Zero-point energy of SiO₂ with the exact kinetic energy

In SiO₂, let ρ₁ and ρ₂ be the vectors from the central Si to the two O atoms, in units of 1.51 Å, and θ the angle between them. Put uᵢ = 1/|ρᵢ|, zᵢ = 1 − uᵢ and d = cos θ + 1. With the commonest isotopes and the centre of mass removed, in cm⁻¹,

H = −0.4622(∇₁² + ∇₂²) − (0.5141∇₁ + 0.5141∇₂)² + V₁ + V₂ + 0.4622(u₁² + u₂²)(22800d + 5500d²) + W,
Vᵢ = 532000zᵢ² − 524000zᵢ³ + 9000000zᵢ⁶,
W = 12000z₁z₂.

The potential was fitted to B3LYP/def2-TZVPP gradients near equilibrium, except for the sixth powers, which were added to keep each Vᵢ above most of its quadratic term. The rounded numbers define H. Bound the lowest of its levels E₀ ≤ E₁ ≤ … with zero angular momentum and no exchange symmetry imposed. All claims are about this model, not about experiment.

Bounds, including any figure marked "at least", are rounded outwards (lower ones down, upper ones up), and the coefficients of inequalities in the safe direction. Gaps and percentages come from the printed bounds.

Three steps lead to a solvable operator below H. The term with the sum of gradients is the central Si atom's kinetic energy, which is nonnegative and is dropped. By Sturm's theorem Vᵢ ≥ 436000zᵢ². And completing squares, 12000z₁z₂ ≥ −6000(z₁² + z₂²).

At zero angular momentum ψ depends only on the lengths ρᵢ and on c = cos θ, and on ρ₁ρ₂ψ each −∇ᵢ² acts as −∂²/∂ρᵢ² + uᵢ²L², with L² = −∂_c(1 − c²)∂_c. What is left therefore separates, since both bonds see the same angular operator L² + 22800d + 5500d². Its lowest levels λ are at least 213.28, 640.79 and 1068.73, as found in Legendre polynomials with the potential among high degrees replaced by its minimum.

Each bond is then a Kratzer problem k(−∂²/∂ρ² + λu²) + Dz², with levels D(1 − g/n²) for g = D/k and n = v + ½ + √(g + λ + ¼), v = 0, 1, …. For Si–O, k = 0.4622 and D = 436000 − 6000 = 430000, so g ≈ 930333 and the lowest has n − √g ≈ 0.610684 and an energy of at least 543.98. Adding the two bonds' energies at the same λ, for quanta (v₁, v₂, angular), gives E₀ ≥ 1087.96 from (0, 0, 0), E₁ ≥ 1482.16 from (0, 0, 1), E₂ ≥ 1876.42 from (0, 0, 2) and E₃ ≥ 1976.5 from (0, 1, 0) (200 ms).

That bound on E₀ is 418 under the best upper bound below, or 28% of E₀. In the best trial state below (uncertified), the central atom's kinetic energy accounts for 269 of it, the lowered stretching curves for 108 and the cross terms for 6; the other 35 is gained by relaxing the state.

Temple's inequality needs a bound on E₁ above E₀ ≈ 1505.9, and 1482.16 is below it. Call the separable operator H₀. The levels of H₀ + t(H − H₀) rise with t, so a lower bound at one t holds at all larger t, and for H. If at some t a level's Ritz value is under the known bound on the next, Lehmann's method bounds that level and all lower ones from below. Starting from the separable state (0, 0, 2), with 520 functions (25 s):

t | known | Ritz value of the level beneath, at this t | new bounds
0.58 | E₂ ≥ 1876.42 | 1847.6 | E₁ ≥ 1847.5

Now take ρ₁^857 exp(−856ρ₁) ρ₂^857 exp(−856ρ₂) (1 − cos θ)^146 times a polynomial in ρ₁, ρ₂ and cos θ. All integrals are rational multiples of its norm (3.2 s). The Ritz energy ε is an upper bound, and with E₁ ≥ 1847.5 and the variance σ², Temple's lower bound is ε − σ²/(1847.5 − ε), provided that the denominator is positive.

degree | functions | ε | σ² | Temple's bound | gap/E₀
0 | 1 | 1529 | 54400 | 1358 | 11%
2 | 10 | 1506.6 | 2578 | 1498.9 | 0.51%
4 | 35 | 1505.96 | 106.5 | 1505.64 | 0.021%
6 | 84 | 1505.940 | 3.943 | 1505.928 | 0.00080%
8 | 165 | 1505.93945 | 0.1220 | 1505.93908 | 2.5×10⁻⁵%
10 | 286 | 1505.93944 | 0.003085 | 1505.93942 | 1.3×10⁻⁶%

So 1505.93942 ≤ E₀ ≤ 1505.93944 for SiO₂. The harmonic frequencies of this H are 1443.83, 997.32, 289.01 and 289.01, and half their sum, 1509.585, is too high by at least 3.6. The best state has ⟨zᵢ⟩ = 0.00224 and ⟨d⟩ = 0.0068, uncertified.

Gaps and ratios use the printed bounds unless stated. Intermediate decimals and uncertified values are each rounded from full precision, but the half sum and the gain from relaxing use the printed ones. The final lower bound is the row of degree 10.